Smearing bounds for an electron gas

Point charges Z fill space on a rigid background of charge density −3/(4πr_s³), with Coulomb forces, in Hartree units. We bound the ground-state energy per particle, ε, at r_s = 0.4, 4, 20 and 60.

Species | Fixed share | Z | Principal masses | Statistics
A | 1 | 1 | 1, 1, 20 | Fermi, twelve flavours

Bounds are rounded outwards (lower ones down, upper ones up). Gaps come from the printed numbers.

Following Lieb and Narnhofer, smear each charge over a radius R, with a share Q(y) of it within yR. By Newton's theorem that lowers the repulsion, and with the self-energies Z²α/R added the electrostatic energy is positive. Here α = (1 + ∫₀¹Q²/y² dy)/2. The background costs ZβR²/(2r_s³) more, with β = ∫₀¹y² dQ. The best R = r_s∛(Zα/β) bounds the potential energy by −cZ^(5/3)/r_s, where c = (3/2)∛(α²β).

(a) The density ∝ y³(1 + 4y)(1 − y⁴) has Q = (385/634)y⁶ + (660/317)y⁷ − (231/634)y¹⁰ − (420/317)y¹¹, so Q²/y² = (148225/401956)y¹⁰ + (254100/100489)y¹¹ + (435600/100489)y¹² − (88935/200978)y¹⁴ − (314160/100489)y¹⁵ − (554400/100489)y¹⁶ + (53361/401956)y¹⁸ + (97020/100489)y¹⁹ + (176400/100489)y²⁰. Then 2α = 1 + 13475/401956 + 21175/100489 + 435600/1306357 − 5929/200978 − 19635/100489 − 554400/1708313 + 53361/7637164 + 4851/100489 + 8400/100489 = 492468361/421953311, and β = 1155/2536 + 1540/951 − 385/1268 − 4620/4121 = 64295/98904. So ∛(α/β) = 0.9647 and c ≤ 0.9075.

(b) The density ∝ (1 + 5y³)/y has Q = (1/3)y² + (2/3)y⁵, so Q²/y² = (1/9)y² + (4/9)y⁵ + (4/9)y⁸. Then 2α = 1 + 1/27 + 2/27 + 4/81 = 94/81, and β = 1/6 + 10/21 = 9/14. So ∛(α/β) = 0.9664 and c ≤ 0.9007.

(c) The density ∝ y(1 + 5y)(1 − y²) has Q = (21/31)y⁴ + (84/31)y⁵ − (14/31)y⁶ − (60/31)y⁷, so Q²/y² = (441/961)y⁶ + (3528/961)y⁷ + (6468/961)y⁸ − (4872/961)y⁹ − (9884/961)y¹⁰ + (1680/961)y¹¹ + (3600/961)y¹². Then 2α = 1 + 63/961 + 441/961 + 2156/2883 − 2436/4805 − 9884/10571 + 140/961 + 3600/12493 = 2605841/2061345, and β = 14/31 + 60/31 − 21/62 − 140/93 = 101/186. So ∛(α/β) = 1.052 and c ≤ 0.9014.

The uniform ball has α = β = 3/5 and c = 9/10, the best of these. Ideal Fermi seas, with the masses' geometric mean, bound the kinetic energy by 0.12328/r_s². From above, fermions take the best of a Fermi sea, a polarized one and a polarized determinant of Gaussians on a bcc lattice.

r_s | 0.4 | 4 | 20 | 60
ε ≥, (a) | −1.499 | −0.2192 | −0.04507 | −0.01510
ε ≥, (b) | −1.482 | −0.2175 | −0.04473 | −0.01498
ε ≥, (c) | −1.483 | −0.2177 | −0.04477 | −0.01499
ε ≥, uniform balls | −1.480 | −0.2173 | −0.04470 | −0.01497
ε ≤ | 0.243 (sea) | −0.0805 (polarized) | −0.03094 (crystal) | −0.01226 (crystal)
best gap/(0.9/r_s) | 77% | 61% | 31% | 18%